Zero-point energy of ²⁴Mg¹³⁰Te from local energies

The ¹Σ⁺ state of ²⁴Mg¹³⁰Te, not rotating, is modelled in cm⁻¹ on the whole line by

H = −1.407 d²/dx² + V, V = 22230y² + 200y³ + 400y⁴, y = 1 − e⁻ˣ < 1.

Here x = 1.3(r − 2.485) for a bond length r in Å, and the reduced mass 20.247 u gives the kinetic coefficient K = 1.407. V was fitted to CCSD(T)/def2-TZVPP energies from 2.22 to 2.84 Å (rms error 3 cm⁻¹ about its unrounded minimum) and made to keep a single well outside that range; the rounded numbers define H.

Enclose the lowest eigenvalue E₀, and test the spectroscopic formulas for ²⁴Mg¹³⁰Te against it. All claims are about this model, not about experiment.

Bounds, including any figure marked "at least", are rounded outwards (lower ones down, upper ones up). Slacks and percentages come from the printed numbers.

Expanding, V = 22230(x² − 0.991x³ + 0.5878x⁴ + …). Perturbation theory then gives levels Y₀₀ + ωₑ(v + ½) − ωₑxₑ(v + ½)², with ωₑ = 2√(1.407·22230) = 353.7095419, ωₑxₑ = 1.3502500 and Dunham's constant Y₀₀ = 0.0078867.

A Morse curve D(y − η)² has levels (2v + 1)√(KD)(1 − η) − K(v + ½)². With D = 22205 and η = 0, V minus that curve is about 25y² + 200y³ + 400y⁴, which is at least −0.001 (lowest at y = −0.250). So

E₀ ≥ √(1.407·22205) − 1.407/4 − 0.001 ≥ 176.40.

For A = d/dx + W(y), H = K A†A + U with U = V − KW² + K(1 − y)dW/dy, so E₀ ≥ min U. A linear W repeats the Morse comparison. A term wy² in W would cancel the 200y³ at w ≈ 0.565, and keeps U bounded below for |w| < √(400/1.407) = 16.9. Take

W = −0.4955 + 125.703y + 0.566y²,
U ≈ 176.5187 + 0.0009469y − 3.154y² − 0.2102y³ + 399.5y⁴.

U has minima 176.5124 at y = −0.063 and 176.5125 at y = 0.063, so E₀ ≥ 176.512. That removes 90% of the Morse bound's slack. It is still 0.013 under the best upper bound below, 176.5250428. In an uncertified grid solution the discarded K⟨A†A⟩ accounts for under 10⁻⁵ cm⁻¹, and the rest is the mean of U above the bound.

From above, take φ = exp(−125.2x − 125.7e⁻ˣ). Integrating by parts, 251.4⟨yⁿ⁺¹⟩ = (1 − n)⟨yⁿ⟩ + n⟨yⁿ⁻¹⟩, so ⟨y⟩ = 0.003978, ⟨y²⟩ = 0.00397772474, ⟨y³⟩ = 1.5822×10⁻⁵ and ⟨y⁴⟩ = 4.73410×10⁻⁵. The kinetic energy is 1.407·125.2/2, and

E₀ ≤ ⟨H⟩ ≈ 88.0782000 + 88.4248210 + 0.0031645 + 0.0189364, at most 176.525122.

The local energy Hφ/φ ≈ 176.508 − 1.289y² + 200y³ + 400y⁴ has variance σ² = 0.036946. Also V ≥ 22200y², which puts E₁ above 527. Temple's inequality, E₀ ≥ ⟨H⟩ − σ²/(E₁ − ⟨H⟩), then lowers ⟨H⟩ by 0.036946/(527 − 176.525122) ≈ 0.0001054, to E₀ ≥ 176.525016.

Now multiply φ by a polynomial F(y). Any positive ψ gives Barta's bound E₀ ≥ min Hψ/ψ, which is the factorization with W = −ψ′/ψ; a linear program chooses F for it. Temple's bound uses the F of lowest energy (Ritz's). Each slack is the distance below 176.5250428, relative to the anharmonic shift |E₀ − ωₑ/2| = 0.330.

degree ≤ | Barta | slack | Temple | slack | Ritz (upper) | time
0 | 173.68 | 862% | 176.525016 | 0.0081% | 176.525122 | 200 ms
2 | 176.428 | 29% | 176.525013 | 0.0090% | 176.525058 | 500 ms
4 | 176.506 | 5.8% | 176.5250426 | 6.1×10⁻⁵% | 176.5250428 | 500 ms
6 | 176.52483 | 0.064% | 176.5250427 | 3.0×10⁻⁵% | 176.5250428 | 700 ms
8 | 176.5250357 | 0.0022% | 176.5250427 | 3.0×10⁻⁵% | 176.5250428 | 1.2 s

Barta's certificate for degree ≤ 6 is F = 1 − 0.0044253y − 0.005931y² − 0.18946y³ − 0.425y⁴ − 0.327y⁵. Its local energy dips to 176.524840 at y = −0.119, 176.524838 at y = −0.005 and 176.524842 at y = 0.100, while φ has an rms width of 0.063 in y. Sturm's theorem shows that neither F nor (H − 176.52483)(Fφ)/φ has a root with y ≤ 1.

Barta's bound passes Temple's for φ alone at degree 8. For ²⁴Mg¹³⁰Te the best enclosure is 176.5250427 ≤ E₀ ≤ 176.5250428 cm⁻¹. Hence ωₑ/2 = 176.855 is too high by at least 0.32, ωₑ/2 − ωₑxₑ/4 = 176.51721 is too low by at least 0.0078 and ωₑ/2 − ωₑxₑ/4 + Y₀₀ = 176.5250952 is too high by at least 5.2×10⁻⁵.

Gaps and ratios use the printed bounds unless stated. Intermediate decimals and uncertified values are each rounded from full precision, but the tested formulas use the printed constants. The final lower bound is the table's at degree 6, and the worked certificates are lower rungs.